Handy–Bessis bounds for the well x⁶ − 5x³ + 10x²

A particle on the whole line has H = p² + V, with V = x⁶ − 5x³ + 10x² and ħ = 2m = 1. Bound the lowest level, E₀.

Bounds, including derived ones, are rounded outwards (lower ones down, upper ones up). Widths come from the printed numbers.

The lowest state has no node, so μₜ = ∫xᵗψ dx are the moments of a positive measure. For a test function h, (H − E)h = R with
  R = −h″ + (x⁶ − 5x³ + 10x² − E)h.
At E = E₀, ∫Rψ dx = 0. Taking h = xᵗ gives
  μₜ₊₆ − 5μₜ₊₃ + 10μₜ₊₂ − Eμₜ − t(t − 1)μₜ₋₂ = 0
With μ₀ = 1, in terms of E, μ₁, μ₂, μ₃, μ₄ and μ₅,
  μ₆ = E − 10μ₂ + 5μ₃
  μ₇ = Eμ₁ − 10μ₃ + 5μ₄
  μ₈ = 2 + Eμ₂ − 10μ₄ + 5μ₅
  μ₉ = 5E + 6μ₁ − 50μ₂ + 25μ₃ + Eμ₃ − 10μ₅

Their Hankel matrix must be positive. For instance,
  μ₄μ₆ − μ₅² = Eμ₄ − 10μ₂μ₄ + 5μ₃μ₄ − μ₅² ≥ 0
  μ₆μ₈ − μ₇² = 2E − 20μ₂ + E²μ₂ + 10μ₃ − 10Eμ₄ + 5Eμ₅ − E²μ₁² + 20Eμ₁μ₃ − 10Eμ₁μ₄ − 10Eμ₂² + 5Eμ₂μ₃ + 100μ₂μ₄ − 50μ₂μ₅ − 100μ₃² + 50μ₃μ₄ + 25μ₃μ₅ − 25μ₄² ≥ 0
Where that fails, some h has R > 0, which the integral above forbids at E₀. At E = 1.4,
  h = x⁴ − 3x² + 4
  h″ = 12x² − 6
  R = x¹⁰ − 3x⁸ − 5x⁷ + 14x⁶ + 15x⁵ − 31.4x⁴ − 20x³ + 32.2x² + 0.4
R is positive, with minimum 0.40 at x = 0. As h > 0 too, the local energy E + R/h exceeds E, and E₀ > 1.4 (Barta).
At E = 4.4,
  h = x⁶ − 0.5x⁵ − 6x⁴ + 2x³ + 12.5x² − 2x − 7.6
  h″ = 30x⁴ − 10x³ − 72x² + 12x + 25
  R = x¹² − 0.5x¹¹ − 6x¹⁰ − 3x⁹ + 25x⁸ + 23x⁷ − 82x⁶ − 40.3x⁵ + 131.4x⁴ + 19.2x³ − 59x² − 3.2x + 8.44
R is positive, with minimum 0.28 at x ≈ 0.546. Here h changes sign at x ≈ −0.935 and 1.08. Kept only where h < 0, so that hR < 0, the test function is a trial state of energy below E, so E₀ < 4.4.
The table has the best bounds found as more moments are used, each with an exactly checked h. Diagonalization guides the search for E. The interval's width is relative to the first excitation energy, E₁ − E₀ ≈ 6.02.

moments up to | matrix size | E₀ | width | seconds
x⁶ | 4 | ≥ −0.1 | — | 0.01
x⁸ | 5 | ≥ −0.1 | — | 0.01
x¹⁰ | 6 | ≥ 1.9 | — | 0.02
x¹² | 7 | [2.0, 4.1] | 0.35 | 0.02
x¹⁴ | 8 | [2.76, 3.7] | 0.16 | 0.02
x¹⁶ | 9 | [2.90, 3.23] | 0.055 | 0.03
x²⁰ | 11 | [3.052, 3.088] | 0.0060 | 0.05
x²⁴ | 13 | [3.0659, 3.0694] | 5.8×10⁻⁴ | 0.07
x²⁸ | 15 | [3.06697, 3.06732] | 5.8×10⁻⁵ | 0.1
x³² | 17 | [3.067061, 3.067089] | 4.7×10⁻⁶ | 0.2
x⁴⁰ | 21 | [3.06706762, 3.06706784] | 3.7×10⁻⁸ | 0.4

Any positive factor may multiply both the measure and the test function, which changes the recursion. With moments up to x¹⁶, and factors scaled to the diagonalized state's size:

factor | E₀ | width
exp(−0.6x²) | [3.052, 3.081] | 0.0048
exp(−1.4x²) | [3.0650, 3.0690] | 6.6×10⁻⁴
exp(−4x²) | [−10.6, 3.20] | 2.3
exp(−0.5x⁴) | ≤ 3.7 | —
exp(−1.3x⁴) | ≤ 3.22 | —
exp(−3x⁴) | ≤ 3.39 | —

With the factor exp(−1.4x²),
  R = −h″ + 5.6xh′ + (x⁶ − 5x³ + 2.16x² + 2.8 − E)h
  μₜ₊₆ − 5μₜ₊₃ + 2.16μₜ₊₂ + [2.8(2t + 1) − E]μₜ − t(t − 1)μₜ₋₂ = 0
At E = 2.94,
  h = x⁴ + 2x³ − x² + 2.5x + 10
  h′ = 4x³ + 6x² − 2x + 2.5
  h″ = 12x² + 12x − 2
  R = x¹⁰ + 2x⁹ − x⁸ − 2.5x⁷ + 2.16x⁶ + 9.32x⁵ + 7.6x⁴ − 11.28x³ − 1.46x² + 1.65x + 0.6
R is positive, with minimum 0.29 at x ≈ −0.247. Also h > 0, so E₀ > 2.94.
At E = 3.09,
  h = x⁶ + 2x⁵ − 2.4x⁴ − 8x³ + 5.2x² − 8.8x − 36.3
  h′ = 6x⁵ + 10x⁴ − 9.6x³ − 24x² + 10.4x − 8.8
  h″ = 30x⁴ + 40x³ − 28.8x² − 48x + 10.4
  R = x¹² + 2x¹¹ − 2.4x¹⁰ − 13x⁹ − 2.64x⁸ + 7.52x⁷ + 31.826x⁶ + 12.14x⁵ − 27.832x⁴ − 9.588x³ + 7.124x² + 1.272x + 0.127
R is positive, with minimum 0.075 at x ≈ −0.0804. Here h changes sign at x ≈ −1.51 and 2.04, so E₀ < 3.09.

moments up to | E₀ with this factor | width | seconds
x⁶ | ≥ 0.2 | — | 0.01
x⁸ | [2.4, 3.51] | 0.18 | 0.02
x¹⁰ | [2.97, 3.31] | 0.056 | 0.02
x¹² | [3.044, 3.084] | 0.0066 | 0.02
x¹⁴ | [3.057, 3.0691] | 0.0020 | 0.03
x¹⁶ | [3.0650, 3.0690] | 6.6×10⁻⁴ | 0.03
x²⁰ | [3.06690, 3.06722] | 5.3×10⁻⁵ | 0.05
x²⁴ | [3.067055, 3.067087] | 5.3×10⁻⁶ | 0.07
x²⁸ | [3.0670656, 3.0670687] | 5.1×10⁻⁷ | 0.1
x³² | [3.06706759, 3.06706790] | 5.1×10⁻⁸ | 0.1

Together, these bounds put E₀ in [3.06706762, 3.06706784].

Perturbation theory about the oscillator 7.84x², whose lowest state is exp(−1.4x²), multiplies that state by 1 + h₁ + h₂ + …, with
  h₁ = (210000x − 155133x² + 196000x³ − 26250x⁴ − 19600x⁶)/658560
Its partial sums, of the terms as rounded, compare with the best bounds on E₀ as follows.

order | energy term | sum | (sum − nearer bound)/(E₁ − E₀)
0 and 1 | ≈ 3.271 | 3.271 | 0.034
2 | ≈ −0.362 | 2.909 | −0.026
3 | ≈ 0.371 | 3.280 | 0.035
4 | ≈ −0.603 | 2.677 | −0.065
5 | ≈ 1.333 | 4.010 | 0.16
6 | ≈ −3.897 | 0.113 | −0.49

Let E* be the lowest level for V = x⁶ − 2.5x³ + 10x². With test functions exp(−1.4x²) h,
  R = −h″ + 5.6xh′ + (x⁶ − 2.5x³ + 2.16x² + 2.8 − E)h
  μₜ₊₆ − 2.5μₜ₊₃ + 2.16μₜ₊₂ + [2.8(2t + 1) − E]μₜ − t(t − 1)μₜ₋₂ = 0
  μ₆ = −2.8 + E − 2.16μ₂ + 2.5μ₃
  μ₇ = −8.4μ₁ + Eμ₁ − 2.16μ₃ + 2.5μ₄
  μ₈ = 2 − 14μ₂ + Eμ₂ − 2.16μ₄ + 2.5μ₅
At E = 3.07,
  h = x⁴ + 2x³ − 4x² + 3x + 27
  h′ = 4x³ + 6x² − 8x + 3
  h″ = 12x² + 12x − 8
  R = x¹⁰ + 2x⁹ − 4x⁸ + 0.5x⁷ + 24.16x⁶ + 14.32x⁵ + 5.99x⁴ − 27.96x³ + 2.6x² + 3.99x + 0.71
R is positive, with minimum 0.24 at x ≈ −0.187. Also h > 0, so E* > 3.07.
At E = 3.5,
  h = x² − 0.3x − 3.2
  h′ = 2x − 0.3
  h″ = 2
  R = x⁸ − 0.3x⁷ − 3.2x⁶ − 2.5x⁵ + 2.91x⁴ + 7.352x³ + 3.588x² − 1.47x + 0.24
R is positive, with minimum 0.13 at x ≈ 0.141. Here h changes sign at x ≈ −1.65 and 1.95, so E* < 3.5.
Moments up to x³² put E* in [3.18138453, 3.18138460], and E* − E₀ in [0.11431669, 0.11431698].